# Second-order perturbation theory made rigorous with dressed annihilators: one C=C bond of tetrafluoroethylene

Tetrafluoroethylene (C₂F₄, SMILES FC(F)=C(F)F, with its heavy atoms numbered from the left). Bond lengths in Å: C2–C4 1.33. We keep 4 electrons in 4 localized RHF/6-31G orbitals, and freeze the other 44. Filled in the mean field: 1 = σ(C2–C4), 2 = π(C2–C4). Empty: 3 = π*(C2–C4), 4 = σ*(C2–C4).

H = Σ h_pq E_pq + ½ Σ (pq|rs) (E_pq E_rs − δ_qr E_ps), where E_pq = a†_p↑ a_q↑ + a†_p↓ a_q↓. It is defined by these rounded integrals, in units of 10 millihartree, with h_pq = h_qp and (pq|rs) = (qp|rs) = (rs|pq). Any others are zero.
h11 = −288, h22 = −205, h33 = −165, h44 = −148
(11|11) = 77, (11|22) = 55, (11|33) = 52, (11|44) = 69, (22|22) = 49, (22|33) = 48, (22|44) = 53, (33|33) = 49, (33|44) = 52, (44|44) = 67
(12|12) = 7, (13|13) = 3, (14|14) = 14, (23|23) = 15, (24|24) = 3, (34|34) = 4
(12|34) = 5, (13|24) = 3, (14|23) = 11

Proved bounds are rounded outwards, and the gaps between them come from the printed numbers. Means, estimates and other approximate numbers below are rounded one at a time, so a list of them can miss its exact total in the last digit, and one that shows as zero may just be small.

The aim is to bound the lowest energy E of 4 electrons from below. The plan, which follows Hastings, is to square operators that annihilate the ground state to first order in the repulsion. Write E12 for E_pq with p = 1 and q = 2, n1 = E11, T12 = E12 + E21, a1 = a_1↑ and |A|² = A†A.

## Normal order about the mean field

The mean-field determinant Φ = |2200⟩ has the energy −654, which is worked out below. Let i and j run over its filled orbitals and a and b over its empty ones, and count holes and excited electrons by x1 = 2 − n1, x2 = 2 − n2, x3 = n3 and x4 = n4. Then
H = −654 + F + V + V† + W,
where V = ½ Σ (ia|jb) E_ai E_bj excites two electrons:
V = 1.5 E31² + 3 E31E42 + 7 E41² + 11 E41E32 + 7.5 E32² + 1.5 E42²
W is the rest of the repulsion, written with operators X_pq (p ≤ q) that give zero on Φ: the de-excitations E_ia, the T_ij and T_ab, and δn_p, which is n_p less its value in Φ. It is Σ (pq|rs) X_pq† X_rs, with a factor ½ on each term in which neither X is a de-excitation. That leaves a one-electron operator F. It is the Fock operator, measured from Φ,
108 x1 + 53 x2 + 17 x3 + 79 x4
less the self-repulsion that W gives to a single hole or excited electron, which is ½ Σ_k (ik|kj) or ½ Σ_c (ac|cb), summed over the orbitals on its own side:
F = 66 x1 + 25 x2 − 9.5 x3 + 43.5 x4

## A trial state

H is small enough to diagonalize numerically, so we use the ground state and its energy to choose a short trial state, allowing up to seven configurations and 26 determinants in all. For an upper bound, mix these configurations, where |2200⟩ means a†_1↑ a†_1↓ a†_2↑ a†_2↓ acting on the vacuum, and so on:
φ1 = |2200⟩
φ2 = |2020⟩
φ3 = |↑↑↓↓⟩ − 2|↑↓↑↓⟩ + |↑↓↓↑⟩ + |↓↑↑↓⟩ − 2|↓↑↓↑⟩ + |↓↓↑↑⟩
φ4 = |0202⟩
φ5 = |0022⟩
φ6 = |2002⟩
The determinant |2200⟩ has the energy −2·288 − 2·205 + 77 + 49 + 4·55 − 2·7 = −654. By the Slater–Condon rules, the lower triangle of ⟨φi|H + 654|φj⟩ is
φ1: 0
φ2: 15, 76
φ3: 66, 36, 2292
φ4: 14, 0, 36, 270
φ5: 0, 14, 66, 15, 344
φ6: 3, 4, −30, 7, 3, 174
Take ψ = 200 φ1 − 35 φ2 − 5 φ3 − 10 φ4 + 3 φ5 − 3 φ6. Then ⟨ψ|H + 654|ψ⟩ = −208852 and ⟨ψ|ψ⟩ = 41643, so E ≤ −654 − 208852/41643 ≤ −659.01.

For comparison, second-order perturbation theory lowers the energy by Σ (ia|jb)(2 (ia|jb) − (ib|ja))/(ε_a + ε_b − ε_i − ε_j). With the diagonal of the Fock matrix as ε, and one term for each set of orbitals, that is 9/250 + 388/257 + 196/374 + 225/140 + 9/264 ≈ 3.71. It is an estimate, and not a bound in either direction.

## Dropping the rest of the repulsion

W gives zero on Φ, so dropping it costs nothing at first order. But it has to be nonnegative, and the factor ½, or the rounding of the integrals, can spoil that. Here W is nonnegative already, but we can still trade terms between it and F. We may add a little of some |X|², and pay for that out of F, using |E_ia|² ≤ x_i + x_a, δn_p² ≤ 2 x_p, and T_pq² ≤ 2 x_p + 2 x_q for two filled or two empty orbitals. Where W has some to spare, it can give to F instead, because an integer q has q² ≥ ±q. We tune these amounts numerically for the best bound, together with the weights of the squares in the next section.

Since the δn add up to zero, δn4 can be eliminated, and an exact Cholesky factorization of the coefficients then shows that
W − 0.6 δn3² ≥ 0.
The terms after W are at most −0.6 x3, which comes out of F.

## Dressing the annihilators

To first order the ground state is (1 − ½ Σ t_iajb E_ai E_bj) Φ, for some amplitudes t. To that order it is annihilated by a_a + θ_a and by a_i† + θ_i, where
θ_a = Σ t_iajb a_i E_bj (summed over i, j, b) and θ_i = −Σ t_iajb a_a† E_bj (summed over a, j, b).
Square each of these with a weight w_p, and add its partner w_p |θ_p†|², and the same for spin down. The squares contain w_p x_p, which comes out of F. Their cross terms add up to exactly V + V† if
t_iajb = (ia|jb)/(w_i + w_a + w_j + w_b).
What remains is the anticommutator w_p (θ†θ + θθ†), in which the partner has cancelled the terms with six fermion operators. To bound it, expand θ = Σ c_m m, where each m is a different product of three operators that create holes or excited electrons. Each m†m + mm† is at most 1. If m and m′ have no factor in common, m† anticommutes with m′. If they share one or two factors, their cross terms are at most ½ |c c′| or |c c′| times the number of holes and excited electrons in the spin orbitals that they don't share.

The constants add up to the second-order formula with w_a in place of ε_a and −w_i in place of ε_i, so the weights should be as large as F allows. Its coefficients of x, after paying for W, are (66, 25, −8.9, 43.5). There are as many holes as excited electrons, so a chemical potential can move any amount from one side to the other. Only the sums w_i + w_a matter, and the tightest limit is about w2 + w3 ≤ 16.1. It can be worth exceeding a limit, but then the leftover one-electron operator goes negative, and that is paid for below. To avoid that, some must also be kept back for the cross terms, and a term b T_pq between two filled or two empty orbitals needs the amounts kept back from them to have a product of about b² or more. We alternate between tuning and adjusting what is kept back for the cross terms, and stop after three adjustments. Tuning the weights numerically, together with the changes to W, gives
w1 = 46, w2 = 5.2, w3 = 5.2, w4 = 58
The second-order formula then gives 9/102.4 + 388/114.4 + 196/208 + 225/20.8 + 9/126.4 ≈ 15.31.
With Σ for the sum over the two spins, and rounding up,
θ1 = −(3/102.4) a3†E31 − (3/114.4) a3†E42 − (14/208) a4†E41 − (11/114.4) a4†E32
46 Σ (θ1†θ1 + θ1θ1†) ≤ 1.86 + 0.43 x1 + 0.83 x2 + 0.95 x3 + 0.72 x4
θ2 = −(11/114.4) a3†E41 − (15/20.8) a3†E32 − (3/114.4) a4†E31 − (3/126.4) a4†E42
5.2 Σ (θ2†θ2 + θ2θ2†) ≤ 5.57 + 0.42 x1 + 0.38 x2 + 0.49 x3 + 0.51 x4
θ3 = (3/102.4) a1E31 + (3/114.4) a1E42 + (11/114.4) a2E41 + (15/20.8) a2E32
5.2 Σ (θ3†θ3 + θ3θ3†) ≤ 5.58 + 0.54 x1 + 0.51 x2 + 0.38 x3 + 0.42 x4
θ4 = (14/208) a1E41 + (11/114.4) a1E32 + (3/114.4) a2E31 + (3/126.4) a2E42
58 Σ (θ4†θ4 + θ4θ4†) ≤ 2.32 + 0.86 x1 + 1.14 x2 + 1.01 x3 + 0.51 x4

Subtracting all this leaves the one-electron operator
17.75 x1 + 16.94 x2 − 16.93 x3 − 16.66 x4
It is zero in Φ. Filling the lowest eigenvectors of its matrix, with their eigenvalues bounded in exact arithmetic, shows that it is never below 0. Hence
E ≥ −654 − 1.86 − 5.57 − 5.58 − 2.32 = −669.33

The lower bound is at most 10.32 below the upper bound. Evaluating each nonnegative part in ψ shows where that slack lies.

| part | slack |
| --- | --- |
| the squares of the dressed operators | 7.04 |
| their partners | 0.38 |
| the bounds on the anticommutators | 0.56 |
| the dropped W, and the bounds on the terms added to it | 2.31 |
| the leftover one-electron operator | 0.01 |
| rounding of the total and of the rows above | 0.02 |

## Dressing the de-excitations too

The squares would vanish on the ground state, to first order, if their amplitudes were right. But moving the pair from 2 to 3 has t ≈ 0.72, against 0.18 in ψ, because its denominator is too small. The dropped W contains (ia|ia) |E_ia|², which repels the state in which both electrons have moved from i to a. So keep a part k |E_ia|² back from W, and dress it as well. Between the occupations (2, 0) and (0, 2) of i and a, |E_ia|² + t (E_ai² + E_ia²) + 2t² is at least the square 2 (t, 1)ᵀ(t, 1), and elsewhere it is nonnegative. That adds 2k to the denominator D = 2 w_i + 2 w_a of this one amplitude. If all of K = (ia|ia) could be kept, the gain would be K²/D − K²/(D + 2K).

| i → a | K | D | estimated gain |
| --- | --- | --- | --- |
| 1 → 3 | 3 | 102.4 | 0.00 |
| 1 → 4 | 14 | 208 | 0.11 |
| 2 → 3 | 15 | 20.8 | 6.39 |
| 2 → 4 | 3 | 126.4 | 0.00 |

But the more is kept, the more it costs to keep the rest of W nonnegative. In this step we consider only the de-excitations whose estimated gains are over 8% of the largest, and at most the first four of those. Try it for 2 → 3. Tuning everything again gives k = 8.7 for 2 → 3.

Since the δn add up to zero, δn4 can be eliminated, and an exact Cholesky factorization of the coefficients then shows that
W − 8.7|E23|² + 5.4|E14|² − 0.2 δn1² − 0.6 δn3² ≥ 0.
Apart from those kept back, the terms after W are at most 5.2 x1 − 0.6 x3 + 5.4 x4, which comes out of F.

The weights from the same tuning are
w1 = 41, w2 = 5.3, w3 = 5.3, w4 = 53
for which the second-order formula gives 9/92.6 + 388/104.6 + 196/188 + 225/38.6 + 9/116.6 ≈ 10.76.
With the new denominators in the θ,
41 Σ (θ1†θ1 + θ1θ1†) ≤ 2 + 0.47 x1 + 0.89 x2 + 1.02 x3 + 0.78 x4
5.3 Σ (θ2†θ2 + θ2θ2†) ≤ 1.8 + 0.29 x1 + 0.24 x2 + 0.32 x3 + 0.35 x4
5.3 Σ (θ3†θ3 + θ3θ3†) ≤ 1.8 + 0.36 x1 + 0.33 x2 + 0.24 x3 + 0.29 x4
53 Σ (θ4†θ4 + θ4θ4†) ≤ 2.54 + 0.94 x1 + 1.25 x2 + 1.11 x3 + 0.56 x4
8.7 (|E23|² + (15/38.6)(E32² + E23²)) ≥ −2.63

Subtracting all this leaves the one-electron operator
17.74 x1 + 16.99 x2 − 16.89 x3 − 16.88 x4
It is zero in Φ. Filling the lowest eigenvectors of its matrix, with their eigenvalues bounded in exact arithmetic, shows that it is never below 0. Hence
E ≥ −654 − 2 − 1.8 − 1.8 − 2.54 − 2.63 = −664.77

The lower bound is at most 5.76 below the upper bound. Evaluating each nonnegative part in ψ shows where that slack lies.

| part | slack |
| --- | --- |
| the squares of the dressed operators | 2.30 |
| their partners | 0.14 |
| the bounds on the anticommutators | 0.50 |
| the dressed E23 | 0.96 |
| the dropped W, and the bounds on the terms added to it | 1.83 |
| the leftover one-electron operator | 0.02 |
| rounding of the total and of the rows above | 0.01 |

## Result

So −664.77 ≤ E ≤ −659.01 is proved for this Hamiltonian. The window is 5.76 wide (about 58 millihartree), against the 5.01 by which the upper bound lies below the mean-field determinant. Diagonalizing in floating point gives E ≈ −659.05, which isn't part of the proof.

# The same method for two C–C σ bonds and two lone pairs of serine with its O1–C2–C3–N dihedral at 30°

Serine (C₃H₇NO₃, SMILES OCC(N)C(=O)O, with its heavy atoms numbered from the left), turned about its C2–C3 bond so that the dihedral O1–C2–C3–N is 30° (from 173°). Bond lengths in Å: C2–C3 1.55; C3–C5 1.52. We keep 8 electrons in 6 localized RHF/6-31G orbitals, and freeze the other 48. Filled in the mean field: 1 = σ(C3–C5), 2 = σ(C2–C3), 3 = p(O1), 4 = sp(N). Empty: 5 = σ*(C2–C3), 6 = σ*(C3–C5).

H = Σ h_pq E_pq + ½ Σ (pq|rs) (E_pq E_rs − δ_qr E_ps), where E_pq = a†_p↑ a_q↑ + a†_p↓ a_q↓. It is defined by these rounded integrals, in units of 10 millihartree, with h_pq = h_qp and (pq|rs) = (qp|rs) = (rs|pq). Any others are zero.
h11 = −320, h22 = −328, h33 = −253, h44 = −257, h55 = −239, h66 = −225, h12 = −13, h13 = 1, h14 = −1, h15 = 5, h16 = −24, h23 = −2, h24 = 7, h25 = 17, h26 = −3, h35 = −3, h36 = 1, h45 = −3, h46 = −1, h56 = 1
(11|11) = 71, (11|22) = 40, (11|33) = 17, (11|44) = 26, (11|55) = 40, (11|66) = 64, (22|22) = 68, (22|33) = 28, (22|44) = 25, (22|55) = 62, (22|66) = 42, (33|33) = 76, (33|44) = 18, (33|55) = 29, (33|66) = 18, (44|44) = 71, (44|55) = 26, (44|66) = 27, (55|55) = 61, (55|66) = 42, (66|66) = 63
(12|12) = 2, (15|15) = 2, (16|16) = 15, (25|25) = 15, (26|26) = 2, (35|35) = 1, (45|45) = 1, (56|56) = 2
(11|12) = 2, (11|14) = −1, (11|16) = −2, (11|23) = −1, (11|24) = −1, (11|25) = −9, (11|26) = 3, (11|35) = 2, (11|36) = −1, (11|45) = 1, (11|46) = 1, (11|56) = −1, (22|12) = 2, (22|15) = −3, (22|16) = 9, (22|23) = −1, (22|24) = 1, (22|35) = 2, (22|45) = 3, (22|56) = −1, (33|15) = −1, (33|16) = 2, (33|23) = 1, (33|25) = 4, (33|26) = −1, (33|35) = −5, (33|36) = 2, (33|45) = 1, (44|12) = −1, (44|15) = 1, (44|16) = 3, (44|24) = −1, (44|25) = −4, (44|26) = −1, (44|45) = −5, (44|46) = −2, (44|56) = 2, (55|12) = 1, (55|15) = −2, (55|16) = 9, (55|23) = −1, (55|24) = 1, (55|35) = 2, (55|45) = 3, (55|56) = −1, (66|12) = 1, (66|14) = −1, (66|23) = −1, (66|24) = −1, (66|25) = −11, (66|26) = 2, (66|35) = 2, (66|36) = −1, (66|45) = 1, (66|46) = 1, (66|56) = −1
(12|15) = −1, (12|16) = 1, (12|25) = −1, (12|26) = 1, (12|56) = −2, (15|16) = −1, (15|26) = −1, (15|56) = 2, (16|25) = −4, (16|35) = 1, (16|56) = 1, (23|25) = 1, (24|25) = 1, (25|26) = −1, (25|35) = −1, (25|45) = 1, (25|56) = −1, (26|56) = −2

The aim is to bound the lowest energy E of 8 electrons from below.

## Normal order about the mean field

The mean-field determinant Φ = |222200⟩ has the energy −1418, which is worked out below. Let i and j run over its filled orbitals and a and b over its empty ones, and count holes and excited electrons by x1 = 2 − n1, x2 = 2 − n2, x3 = 2 − n3, x4 = 2 − n4, x5 = n5 and x6 = n6. Then
H = −1418 + F + V + V† + W,
where V = ½ Σ (ia|jb) E_ai E_bj excites two electrons:
V = E51² − E51E61 − E51E62 + 7.5 E61² − 4 E61E52 + E61E53 + 7.5 E52² − E52E62 − E52E53 + E52E54 + E62² + 0.5 E53² + 0.5 E54²
W is the rest of the repulsion, written with operators X_pq (p ≤ q) that give zero on Φ: the de-excitations E_ia, the T_ij and T_ab, and δn_p, which is n_p less its value in Φ. That leaves a one-electron operator F. It is the Fock operator, measured from Φ,
85 x1 + 76 x2 + 51 x3 + 48 x4 + 56 x5 + 60 x6 − 11 T12 + T13 − 2 T14 + T16 − 4 T23 + 5 T24 − 2 T26 − T35 + T36 + T45 − T46 + 3 T56
less the self-repulsion that W gives to a single hole or excited electron, which is ½ Σ_k (ik|kj) or ½ Σ_c (ac|cb), summed over the orbitals on its own side:
F = 48.5 x1 + 41 x2 + 13 x3 + 12.5 x4 + 24.5 x5 + 27.5 x6 − 9 T12 + T13 − 2.5 T14 + T16 − 4 T23 + 5 T24 − 2 T26 − T35 + T36 + T45 − T46 + 4 T56

## A trial state

H is small enough to diagonalize numerically, so we use the ground state and its energy to choose a short trial state, allowing up to seven configurations and 26 determinants in all. For an upper bound, mix these configurations, where |2↑220↓⟩ means a†_1↑ a†_1↓ a†_2↑ a†_3↑ a†_3↓ a†_4↑ a†_4↓ a†_6↓ acting on the vacuum, and so on:
φ1 = |222200⟩
φ2 = |202220⟩
φ3 = |022202⟩
φ4 = |↑↑22↓↓⟩ − 2|↑↓22↑↓⟩ + |↑↓22↓↑⟩ + |↓↑22↑↓⟩ − 2|↓↑22↓↑⟩ + |↓↓22↑↑⟩
φ5 = |2↑220↓⟩ − |2↓220↑⟩
φ6 = |222↑↓0⟩ − |222↓↑0⟩
φ7 = |222↑0↓⟩ − |222↓0↑⟩
The determinant |222200⟩ has the energy −2·320 − 2·328 − 2·253 − 2·257 + 71 + 68 + 76 + 71 + 4·40 + 4·17 + 4·26 + 4·28 + 4·25 + 4·18 − 2·2 = −1418. By the Slater–Condon rules, the lower triangle of ⟨φi|H + 1418|φj⟩ is
φ1: 0
φ2: 15, 175
φ3: 15, 0, 198
φ4: −24, −12, −12, 2376
φ5: −4, −2, −2, 12, 196
φ6: 2, −2, 0, 0, 0, 160
φ7: −2, 0, 0, 0, −8, 2, 162
Take ψ = 100 φ1 − 8 φ2 − 7 φ3 + φ4 + 2 φ5 − φ6 + φ7. Then ⟨ψ|H + 1418|ψ⟩ = −27356 and ⟨ψ|ψ⟩ = 10137, so E ≤ −1418 − 27356/10137 ≤ −1420.69.

For comparison, second-order perturbation theory lowers the energy by Σ (ia|jb)(2 (ia|jb) − (ib|ja))/(ε_a + ε_b − ε_i − ε_j). With the diagonal of the Fock matrix as ε, and one term for each set of orbitals, that is 4/282 + 2/286 + 52/277 + 4/252 + 225/290 + 225/264 + 2/268 + 2/239 + 2/236 + 4/272 + 1/214 + 1/208 ≈ 1.90.

## Dropping the rest of the repulsion

W gives zero on Φ, so dropping it costs nothing at first order. But it has to be nonnegative, and the factor ½, or the rounding of the integrals, can spoil that. Here |E15|² has the coefficient 2, T56² has 1 and each of their cross terms 2, whose square is more than the product. Add a little of some |X|², and pay for that out of F, using |E_ia|² ≤ x_i + x_a, δn_p² ≤ 2 x_p, and T_pq² ≤ 2 x_p + 2 x_q for two filled or two empty orbitals. Where W has some to spare, it can give to F instead, because an integer q has q² ≥ ±q.

Since the δn add up to zero, δn6 can be eliminated, and an exact Cholesky factorization of the coefficients then shows that
W + 0.2 δn5² + 2.1 δn6² + 0.2 T12² + 0.6 T14² + 1.5|E15|² + 0.9 T23² + 0.5 T24² + |E25|² + 1.2|E26|² + 1.4|E35|² + 2.2|E36|² + 3|E45|² + 1.2|E46|² + 1.9 T56² − 0.6 δn1² − 0.6 δn2² − 8.6 δn3² − 11 δn4² ≥ 0.
The terms after W are at most 2.5 x1 + 4.8 x2 − 3.2 x3 − 4.6 x4 + 11.1 x5 + 12.6 x6, which comes out of F.

## Dressing the annihilators

The constants add up to the second-order formula with w_a in place of ε_a and −w_i in place of ε_i, so the weights should be as large as F allows. Its coefficients of x, after paying for W, are (46, 36.2, 16.2, 17.1, 13.4, 14.9). Only the sums w_i + w_a matter, and the tightest limit is about w3 + w5 ≤ 29.6. It can be worth exceeding a limit, but then the leftover one-electron operator goes negative, and that is paid for below. Tuning the weights numerically, together with the changes to W, gives
w1 = 33, w2 = 22, w3 = 0.1, w4 = 0.1, w5 = 5.5, w6 = 0.1
The second-order formula then gives 4/77 + 2/71.6 + 52/60.6 + 4/38.7 + 225/66.2 + 225/55 + 2/49.6 + 2/33.1 + 2/33.1 + 4/44.2 + 1/11.2 + 1/11.2 ≈ 8.96.
With Σ for the sum over the two spins, and rounding up,
θ1 = −(2/77) a5†E51 + (1/71.6) a5†E61 + (1/60.6) a5†E62 + (1/71.6) a6†E51 − (15/66.2) a6†E61 + (4/60.6) a6†E52 − (1/38.7) a6†E53
33 Σ (θ1†θ1 + θ1θ1†) ≤ 4.02 + 0.86 x1 + 0.91 x2 + 0.42 x3 + 1.5 x5 + 1.32 x6
θ2 = (4/60.6) a5†E61 − (15/55) a5†E52 + (1/49.6) a5†E62 + (1/33.1) a5†E53 − (1/33.1) a5†E54 + (1/60.6) a6†E51 + (1/49.6) a6†E52 − (2/44.2) a6†E62
22 Σ (θ2†θ2 + θ2θ2†) ≤ 3.8 + 0.7 x1 + 0.91 x2 + 0.26 x3 + 0.26 x4 + 1.21 x5 + 1.26 x6
θ3 = −(1/38.7) a5†E61 + (1/33.1) a5†E52 − (1/11.2) a5†E53
0.1 Σ (θ3†θ3 + θ3θ3†) ≤ 0.01 + 0.01 x1 + 0.01 x2 + 0.01 x3 + 0.01 x5 + 0.01 x6
θ4 = −(1/33.1) a5†E52 − (1/11.2) a5†E54
0.1 Σ (θ4†θ4 + θ4θ4†) ≤ 0.01 + 0.01 x2 + 0.01 x4
θ5 = (2/77) a1E51 − (1/71.6) a1E61 − (1/60.6) a1E62 − (4/60.6) a2E61 + (15/55) a2E52 − (1/49.6) a2E62 − (1/33.1) a2E53 + (1/33.1) a2E54 + (1/38.7) a3E61 − (1/33.1) a3E52 + (1/11.2) a3E53 + (1/33.1) a4E52 + (1/11.2) a4E54
5.5 Σ (θ5†θ5 + θ5θ5†) ≤ 1.15 + 0.29 x1 + 0.78 x2 + 0.44 x3 + 0.4 x4 + 0.19 x5 + 0.23 x6
θ6 = −(1/71.6) a1E51 + (15/66.2) a1E61 − (4/60.6) a1E52 + (1/38.7) a1E53 − (1/60.6) a2E51 − (1/49.6) a2E52 + (2/44.2) a2E62
0.1 Σ (θ6†θ6 + θ6θ6†) ≤ 0.02 + 0.01 x1 + 0.01 x2 + 0.01 x3 + 0.01 x5 + 0.01 x6

Subtracting all this leaves the one-electron operator
11.13 x1 + 11.57 x2 + 14.96 x3 + 16.33 x4 + 4.98 x5 + 11.97 x6 − 9 T12 + T13 − 2.5 T14 + T16 − 4 T23 + 5 T24 − 2 T26 − T35 + T36 + T45 − T46 + 4 T56
It is zero in Φ. Filling the lowest eigenvectors of its matrix, with their eigenvalues bounded in exact arithmetic, shows that it is never below −1.99. Hence
E ≥ −1418 − 4.02 − 3.8 − 0.01 − 0.01 − 1.15 − 0.02 − 1.99 = −1429

The lower bound is at most 8.31 below the upper bound.

| part | slack |
| --- | --- |
| the squares of the dressed operators | 4.74 |
| their partners | 0.05 |
| the bounds on the anticommutators | 0.20 |
| the dropped W, and the bounds on the terms added to it | 1.06 |
| the leftover one-electron operator | 2.26 |

We also tried keeping parts of |E16|² and |E25|² back from W and dressing them too, but tuning showed that little or nothing is worth keeping, so we stay with the simpler proof. For such a try we roughly estimate each de-excitation's gain, and take up to four, in the order of their orbitals, from those whose estimates are over 8% of the largest.

## Result

So −1429.00 ≤ E ≤ −1420.69 is proved for this Hamiltonian. The window is 8.31 wide (about 83 millihartree), against the 2.69 by which the upper bound lies below the mean-field determinant. Diagonalizing in floating point gives E ≈ −1420.94, which isn't part of the proof.